The quantum defect of the 1s nd series around a charge 2 with an inner particle of mass 9 and charge −1

In atomic units and in the continuum, with a fixed centre, H = p₁²/18 + p₂²/2 − 2/r₁ − 2/r₂ + 1/r₁₂. Write its levels with L = 2 and even parity as −18 + εₙ, for n = 3, 4, …, and bound εₙ.

Final and intermediate bounds are rounded outwards (lower ones down, upper ones up), with their coefficients rounded in the safe direction. Gaps come from the printed bounds.

1. Projection. Let P put particle 1 in e^(−18r), at −18. States orthogonal to P lie above −9/2 − 2 = −13/2 even without repulsion. As ⟨r₁²⟩ = 1/108 ≤ 0.0963², Pr₁₂P ≤ √(r² + 0.0963²)P, with r = r₂. By Cauchy–Schwarz 1/r₁₂ ≥ P(Pr₁₂P)⁻¹P, so the εₙ lie above the d levels of V = −2/r + 1/√(r² + 0.0963²).

2. Tangents. With y = r/0.0963, the repulsion is 0.0963f(y)/r², where f = y²/√(1 + y²). Its slope y(y² + 2)/(1 + y²)^(3/2) rises until y = √2 and then stays above 1, so f lies above its tangents of slope at most 1, whose coefficients are rounded down here. Each gives a Coulomb potential with a 1/r² term, which is solved by lowering ℓ and n by some δ. The rows include the best of six tangents tried.
At y = 8/15, the line 0.836y − 0.196 gives V ≥ −1.164/r − 0.0189/r², δ = 2.5 − √(2.5² − 0.0378) ≤ 0.00758 and ε₃ ≥ −1.164²/(2·2.99242²) ≥ −0.075654.
At y = 3/4, the line 0.984y − 0.288 gives V ≥ −1.016/r − 0.0278/r², δ = 2.5 − √(2.5² − 0.0556) ≤ 0.0112 and ε₃ ≥ −1.016²/(2·2.9888²) ≥ −0.057779.
At y² = (√5 − 1)/2, the line y − 0.301 gives V ≥ −1/r − 0.0290/r², δ = 2.5 − √(2.5² − 0.058) ≤ 0.0117 and ε₃ ≥ −1²/(2·2.9883²) ≥ −0.055992.

3. Trial states. The cloud of e^(−18r) has the potential 1/r − (18 + 1/r)e^(−36r) < 1/r. So outer orbitals of charge 1 give εₙ ≤ −1/(2n²), by min–max. In particular ε₃ ≤ −1/18 ≤ −0.055555.

Result: −0.055992 ≤ ε₃ ≤ −0.055555. Relative to the fully screened binding energy, 1/18, the gaps are 36.2% (slope 0.836), 4.0% (slope 0.984) and 0.79% (slope 1). Higher up, with the best of these lines each time:
−0.03144 ≤ −1²/(2·3.9883²) ≤ ε₄ ≤ −1/32 = −0.03125
−0.020094 ≤ −1²/(2·4.9883²) ≤ ε₅ ≤ −1/50 = −0.02
−0.010239 ≤ −1²/(2·6.9883²) ≤ ε₇ ≤ −1/98 ≤ −0.010204
−0.0012515 ≤ −1²/(2·19.9883²) ≤ ε₂₀ ≤ −1/800 = −0.00125
Every member's quantum defect lies between 0 and 0.0117.

Second case. With a fixed centre, H = p₁²/18 + p₂²/2 − 3/r₁ − 3/r₂ + 1/r₁₂. Write its levels with L = 2 and even parity as −81/2 + εₙ, for n = 3, 4, …, and bound εₙ.

1. Projection. Let P put particle 1 in e^(−27r), at −81/2. States orthogonal to P lie above −81/8 − 9/2 = −117/8 even without repulsion. As ⟨r₁²⟩ = 1/243 ≤ 0.0642², Pr₁₂P ≤ √(r² + 0.0642²)P, with r = r₂. By Cauchy–Schwarz 1/r₁₂ ≥ P(Pr₁₂P)⁻¹P, so the εₙ lie above the d levels of V = −3/r + 1/√(r² + 0.0642²).

2. Tangents. With y = r/0.0642, the repulsion is 0.0642f(y)/r², where f = y²/√(1 + y²).
At y = 8/15, the line 0.836y − 0.196 gives V ≥ −2.164/r − 0.0126/r², δ = 2.5 − √(2.5² − 0.0252) ≤ 0.00505 and ε₃ ≥ −2.164²/(2·2.99495²) ≥ −0.26104.
At y = 3/4, the line 0.984y − 0.288 gives V ≥ −2.016/r − 0.0185/r², δ = 2.5 − √(2.5² − 0.037) ≤ 0.00742 and ε₃ ≥ −2.016²/(2·2.99258²) ≥ −0.22692.
At y² = (√5 − 1)/2, the line y − 0.301 gives V ≥ −2/r − 0.0194/r², δ = 2.5 − √(2.5² − 0.0388) ≤ 0.00778 and ε₃ ≥ −2²/(2·2.99222²) ≥ −0.22338.

3. Trial states. The cloud of e^(−27r) has the potential 1/r − (27 + 1/r)e^(−54r) < 1/r. So outer orbitals of charge 2 give εₙ ≤ −2/n², by min–max. In particular ε₃ ≤ −2/9 ≤ −0.22222.

Result: −0.22338 ≤ ε₃ ≤ −0.22222. Relative to the fully screened binding energy, 2/9, the gaps are 17.5% (slope 0.836), 2.1% (slope 0.984) and 0.52% (slope 1). Higher up, with the best of these lines each time:
−0.12549 ≤ −2²/(2·3.99222²) ≤ ε₄ ≤ −1/8 = −0.125
−0.08025 ≤ −2²/(2·4.99222²) ≤ ε₅ ≤ −2/25 = −0.08
−0.040908 ≤ −2²/(2·6.99222²) ≤ ε₇ ≤ −2/49 ≤ −0.040816
−0.0050039 ≤ −2²/(2·19.99222²) ≤ ε₂₀ ≤ −1/200 = −0.005
Every member's quantum defect lies between 0 and 0.00778.

Third case. With a fixed centre, H = p₁²/18 + p₂²/2 − 4/r₁ − 4/r₂ + 1/r₁₂. Write its levels with L = 2 and even parity as −72 + εₙ, for n = 3, 4, …, and bound εₙ.

1. Projection. Let P put particle 1 in e^(−36r), at −72. States orthogonal to P lie above −18 − 8 = −26 even without repulsion. As ⟨r₁²⟩ = 1/432 ≤ 0.0482², Pr₁₂P ≤ √(r² + 0.0482²)P, with r = r₂. By Cauchy–Schwarz 1/r₁₂ ≥ P(Pr₁₂P)⁻¹P, so the εₙ lie above the d levels of V = −4/r + 1/√(r² + 0.0482²).

2. Tangents. With y = r/0.0482, the repulsion is 0.0482f(y)/r², where f = y²/√(1 + y²).
At y = 8/15, the line 0.836y − 0.196 gives V ≥ −3.164/r − 0.00945/r², δ = 2.5 − √(2.5² − 0.0189) ≤ 0.00379 and ε₃ ≥ −3.164²/(2·2.99621²) ≥ −0.55757.
At y = 3/4, the line 0.984y − 0.288 gives V ≥ −3.016/r − 0.0139/r², δ = 2.5 − √(2.5² − 0.0278) ≤ 0.00557 and ε₃ ≥ −3.016²/(2·2.99443²) ≥ −0.50723.
At y² = (√5 − 1)/2, the line y − 0.301 gives V ≥ −3/r − 0.0146/r², δ = 2.5 − √(2.5² − 0.0292) ≤ 0.00585 and ε₃ ≥ −3²/(2·2.99415²) ≥ −0.50196.

3. Trial states. The cloud of e^(−36r) has the potential 1/r − (36 + 1/r)e^(−72r) < 1/r. So outer orbitals of charge 3 give εₙ ≤ −9/(2n²), by min–max. In particular ε₃ ≤ −1/2 = −0.5.

Result: −0.50196 ≤ ε₃ ≤ −0.5. Relative to the fully screened binding energy, 1/2, the gaps are 11.5% (slope 0.836), 1.4% (slope 0.984) and 0.39% (slope 1). Higher up, with the best of these lines each time:
−0.28208 ≤ −3²/(2·3.99415²) ≤ ε₄ ≤ −9/32 = −0.28125
−0.18043 ≤ −3²/(2·4.99415²) ≤ ε₅ ≤ −9/50 = −0.18
−0.09200 ≤ −3²/(2·6.99415²) ≤ ε₇ ≤ −9/98 ≤ −0.09183
−0.0112566 ≤ −3²/(2·19.99415²) ≤ ε₂₀ ≤ −9/800 = −0.01125
Every member's quantum defect lies between 0 and 0.00585.